The 2sσ level of CaH²⁰⁺ at R = 0.15 bohr

An electron in ℝ³ has H = −½Δ − 20/r_A − 1/r_B in atomic units, with A and B fixed 0.15 apart. In ξ = (r_A+r_B)/0.15 and η = (r_B−r_A)/0.15, 2sσ has axial angular momentum m = 0, one node in ξ and no node in η. We enclose the 2sσ eigenvalue E.

Bounds are rounded outwards (lower ones down, upper ones up). Gaps and percentages come from the printed numbers, unless stated otherwise.

At R = 0 the level is the 2s state of charge 21, at −441/8. At large R, 2sσ becomes A's n = 2 parabolic state with n₁ = 1, n₂ = 0, at −50.

With E = −(800/9)p², 2r_Ar_B(H−E) splits into
X = −∂(ξ²−1)∂ + p²(ξ²−1) − 3.15ξ on ξ > 1 and Y = −∂(1−η²)∂ + p²(1−η²) − 2.85η on |η| < 1.
Let α be X's second eigenvalue, and β Y's lowest. Both grow with p, and they cancel at the p of 2sσ. So any p and λ with α ≥ λ ≥ −β prove E ≥ −(800/9)p², and the reverse inequalities prove the reverse.

For a lower bound take p = 0.775 and λ = 0.71, and put ν = 3.15/2p = 63/31 and x = 1.55(ξ−1). Expand in Laguerre functions, f = e^(−x/2) Σ cₖLₖ(x). X is the diagonal 3.1(k+1/2) − ν(ν−1) − 3.15, plus D†D with D = x d/dx + x/2 − 32/31. D†D is a sum of squares that link neighbouring k. Dropping the squares that reach k ≥ 3 can only lower X − 0.71. It leaves a diagonal tail ≥ 4.89 and this form, exact in the proof and rounded here:
−4.408c₀² − 1.308c₁² + 1.792c₂² + (1.032c₀ + c₁)² + (0.03226c₁ + 2c₂)².
Gaussian elimination, here and below on the exact form, gives the pivots −3.34 (c₀), 0.0120 (c₁), 5.45 (c₂). Each negative one counts an eigenvalue under λ, and with one negative pivot, α ≥ 0.71.

On series Σ (2l+1)uₗPₗ(η) of Legendre polynomials, Y + 0.71 has the form Σ [(2l+1)(l²+l−2.14)uₗ² + 2.85(l+1)(uₗ−uₗ₊₁)² + 0.600625(l+1)(l+2)(uₗ−uₗ₊₂)²/(2l+3)]. Dropping the squares that reach l ≥ 4 leaves a tail ≥ 17.86 and this symmetric 4×4 band matrix:
l | diagonal | to l+1 | to l+2 | pivot
0 | 1.110 | −2.85 | −0.4004 | 1.11
1 | 8.851 | −5.7 | −0.7208 | 1.54
2 | 33.95 | −8.55 | – | 4.34
3 | 78.29 | – | – | 46.4
With no negative pivot, β ≥ −0.71 and E ≥ −(800/9)(0.775)² ≥ −53.39.

For an upper bound keep every square, but set the coefficients with k ≥ 3 or l ≥ 4 to zero, which can only raise α and β. At p = 0.77, λ = 0.68 and ν = 45/22, X − 0.68 gives
−4.428c₀² − 1.348c₁² + 1.732c₂² + (1.045c₀ + c₁)² + (0.04545c₁ + 2c₂)² + (−0.9545c₂)²,
with pivots −3.34 (c₀), −0.0187 (c₁), 7.09 (c₂), so α < 0.68. Y + 0.68 gives Σ [(2l+1)(l²+l−2.17)uₗ² + 2.85(l+1)(uₗ−uₗ₊₁)² + 0.5929(l+1)(l+2)(uₗ−uₗ₊₂)²/(2l+3)], which is about −0.15 at (u₀, u₁, u₂, u₃) = (11, 4, 1, 0). So β < −0.68 and E < −52.70.

Keeping N Laguerre and L Legendre terms, and tuning p, gives these bounds on E. The spreads are the distances between the two bounds on α, and on β, at the true p.
N | L | α spread | β spread | lower | upper | gap/(−E) | time
0 | 0 | – | – | −108 | none | – | 4 ms
3 | 2 | 0.0001 | 1 | −64.7 | −51.7 | 24% | 6 ms
3 | 4 | 0.0001 | 0.005 | −53.147 | −53.088 | 0.11% | 6 ms
3 | 6 | 0.0001 | 1×10⁻⁶ | −53.0910 | −53.0895 | 0.0028% | 5 ms
4 | 6 | 2×10⁻⁵ | 1×10⁻⁶ | −53.09046 | −53.09024 | 0.00041% | 5 ms
5 | 6 | 3×10⁻⁶ | 1×10⁻⁶ | −53.090382 | −53.090331 | 9.6×10⁻⁵% | 5 ms
6 | 8 | 7×10⁻⁷ | 5×10⁻¹¹ | −53.0903536 | −53.0903456 | 1.5×10⁻⁵% | 7 ms
8 | 8 | 5×10⁻⁸ | 5×10⁻¹¹ | −53.09034983 | −53.09034928 | 1.0×10⁻⁶% | 6 ms
The first row, with no squares, solves 6p + 1.575/p − 2.480625/p² = 6. With long cuts but one whole group of squares omitted, the bound is −75.2 without 2.85(1−η) (42% too low), −67.5 without D†D (27% too low) and −56.9 without p²(1−η²) (7.2% too low).

Uncertified, the eigenfunctions of X and Y for 2sσ have ⟨ξ⟩ = 2.489, ⟨ξ²⟩ = 8.581, ⟨η⟩ = 0.596 and ⟨η²⟩ = 0.490. So ⟨1/r_A⟩ = (40/3)(2.489 + 0.596)/(8.581 − 0.490) = 5.08, ⟨1/r_B⟩ = (40/3)(2.489 − 0.596)/(8.581 − 0.490) = 3.12. Their unrounded values give ⟨−½Δ⟩ = 51.7 and, by the virial theorem, dE/dR = 9.1.

Stretching CaH²⁰⁺ in 2sσ, cuts that reach a gap of 0.01% before rounding give:
R | p | N | L | E
0.08 | 0.42 | 3 | 4 | [−53.909, −53.903]
0.15 | 0.77 | 3 | 5 | [−53.093, −53.089]
0.25 | 1.3 | 3 | 6 | [−52.387, −52.384]
0.4 | 2.0 | 3 | 7 | [−51.773, −51.771]
0.6 | 3.0 | 3 | 8 | [−51.316, −51.314]
1.2 | 6.0 | 3 | 10 | [−50.740, −50.737]